The order of the low levels of BH₃⁶⁺ (line, R = 1.25 bohr)

Two electrons move in the continuum around fixed nuclei: B, H(1), H(2) and H(3) lie on a line in that order, with spacing R, where R = 1.25. In atomic units Ĥ = h₁ + h₂ + 1/r₁₂, with h = −∇²/2 − 5/r_B − 1/r_H(1) − 1/r_H(2) − 1/r_H(3). Energies omit the nuclear repulsion, 2·1/1.25 + 5/1.25 + 1/2.5 + 5/2.5 + 5/3.75 ≈ 9.333. The point group is C∞v, of whose rotations about the z axis only multiples of 45° are used to sort the states. Levels are numbered 1¹Σ⁺, 2¹Σ⁺, … in each sector. How much of their order can be proved?

Bounds are rounded outwards (lower ones down, upper ones up). Gaps come from the printed numbers.

The states of h below −1.95 are counted by the eigenvalues above 1 of its Birman–Schwinger kernel. Expanding that in 1540 Sturmians, with a bound on the rest, shows that eigenvalue number 19 is at most 0.969, so there are only 18: 8×σ + 4×π + δ. Gaussian orbitals |i⟩ approximate those, and 7×σ + 3×π + δ more allow for correlation. Bounds on their residuals prove h ≥ Σ eᵢ|i⟩⟨i| − 1.95(1 − P), where P projects on all 33. These are the main ones used below, with their radius about the centre of charge, their mean inverse distance from each kind of centre (which shows where they sit) and their e:

orbital | √⟨r²⟩ | ⟨1/r_B⟩ | ⟨1/r_H(1)⟩ | ⟨1/r_H(2)⟩ | ⟨1/r_H(3)⟩ | e
1σ | 0.994 | 5.00 | 0.80 | 0.40 | 0.27 | −13.972
2σ | 0.894 | 1.14 | 1.54 | 0.64 | 0.35 | −5.336
1π | 1.33 | 1.27 | 0.75 | 0.41 | 0.27 | −4.502
3σ | 1.78 | 1.30 | 0.55 | 0.33 | 0.23 | −4.213
4σ | 1.7 | 0.64 | 0.85 | 1.28 | 0.67 | −3.773
2π | 1.8 | 0.63 | 0.73 | 0.59 | 0.38 | −2.884
5σ | 2.2 | 0.60 | 0.86 | 0.69 | 0.76 | −2.862

Without repulsion a configuration has its bare energy, the sum of its e. A state with an electron outside P is only known to lie above −13.972 − 1.95 = −15.922, a ceiling on every bound from these orbitals. Bazley's projection restores part of the repulsion: by Cauchy–Schwarz, 1/r₁₂ is at least the operator that is (Q r₁₂ Q)⁻¹ on a set Q of configurations and 0 elsewhere, so that replacement lowers every level. Here Q holds all 1089 products, and the true Ĥ in the same space gives upper bounds (37 s). Each gap is relative to the level's distance below the one-electron ion at −13.970.

level | leading configuration (uncertified) | its bare energy | lower | upper | gap
1¹Σ⁺ | (1σ)² 98% | −13.972 − 13.972 = −27.944 | −25.181 | −24.963 | 2.0%
1³Σ⁺ | 1σ 2σ 96% | −13.972 − 5.336 = −19.308 | −18.394 | −18.385 | 0.20%
2¹Σ⁺ | 1σ 2σ 93% | −13.972 − 5.336 = −19.308 | −18.313 | −18.288 | 0.58%
1³Π | 1σ 1π 96% | −13.972 − 4.502 = −18.474 | −17.408 | −17.393 | 0.44%
1¹Π | 1σ 1π 93% | −13.972 − 4.502 = −18.474 | −17.320 | −17.287 | 0.99%
2³Σ⁺ | 1σ 4σ 58% | −13.972 − 3.773 = −17.745 | −17.223 | −17.214 | 0.28%
3³Σ⁺ | 1σ 3σ 59% | −13.972 − 4.213 = −18.185 | −17.185 | −17.173 | 0.37%
3¹Σ⁺ | 1σ 4σ 87% | −13.972 − 3.773 = −17.745 | −17.168 | −17.149 | 0.60%
4¹Σ⁺ | 1σ 3σ 94% | −13.972 − 4.213 = −18.185 | −17.081 | −17.044 | 1.2%
2³Π | 1σ 2π 93% | −13.972 − 2.884 = −16.856 | −16.290 | −16.268 | 0.96%
4³Σ⁺ | 1σ 5σ 87% | −13.972 − 2.862 = −16.834 | −16.290 | −16.262 | 1.2%
2¹Π | 1σ 2π 90% | −13.972 − 2.884 = −16.856 | −16.273 | −16.245 | 1.2%
5¹Σ⁺ | 1σ 5σ 86% | −13.972 − 2.862 = −16.834 | −16.265 | −16.228 | 1.6%

The same calculation puts every other level at −16.054 or above, so exactly 5·1 + 2·2 + 4·3 + 2·6 = 33 states lie lower, counting each level's spin and spatial degeneracy. The proved order is 1¹Σ⁺ < 1³Σ⁺ < 2¹Σ⁺ < 1³Π < 1¹Π < 2³Σ⁺ < 3³Σ⁺ < 3¹Σ⁺ < 4¹Σ⁺ < {2³Π, 4³Σ⁺, 2¹Π, 5¹Σ⁺}, with chains of overlapping enclosures in braces. Within braces, 2³Π lies below 5¹Σ⁺. Repulsion puts 3¹Σ⁺ below 4¹Σ⁺, although 1σ 4σ starts 0.440 above 1σ 3σ.

Separate Temple–Lehmann bounds with correlated Gaussians, listed only where they beat Bazley's and at least halve the gap, narrow 1¹Σ⁺ to [−24.9727639, −24.9727510], 1³Σ⁺ to [−18.386911, −18.386508], 2¹Σ⁺ to [−18.2928, −18.2896], 1³Π to [−17.395308, −17.394695] and 4¹Σ⁺ to [−17.0536, −17.0482].

Where one configuration makes up at least half of both a triplet and a singlet of the same symmetry, the best of these enclosures test Hund's rule. The means are those of the pure configuration in each spin:

configuration | levels | ⟨r₁₂⟩ | ⟨1/r₁₂⟩ | singlet − triplet | lower level
1σ 2σ | 1³Σ⁺, 2¹Σ⁺ | 1.22, 1.18 | 0.984, 1.14 | [0.093708, 0.097311] | triplet
1σ 1π | 1³Π, 1¹Π | 1.05, 0.997 | 1.15, 1.33 | [0.074695, 0.108308] | triplet
1σ 4σ | 2³Σ⁺, 3¹Σ⁺ | 2.27, 2.26 | 0.572, 0.633 | [0.046, 0.074] | triplet
1σ 3σ | 3³Σ⁺, 4¹Σ⁺ | 1.15, 1.11 | 1.04, 1.26 | [0.1194, 0.1368] | triplet
1σ 2π | 2³Π, 2¹Π | 2.00, 1.99 | 0.612, 0.639 | [−0.005, 0.045] | undecided
1σ 5σ | 4³Σ⁺, 5¹Σ⁺ | 2.42, 2.41 | 0.580, 0.609 | [−0.003, 0.062] | undecided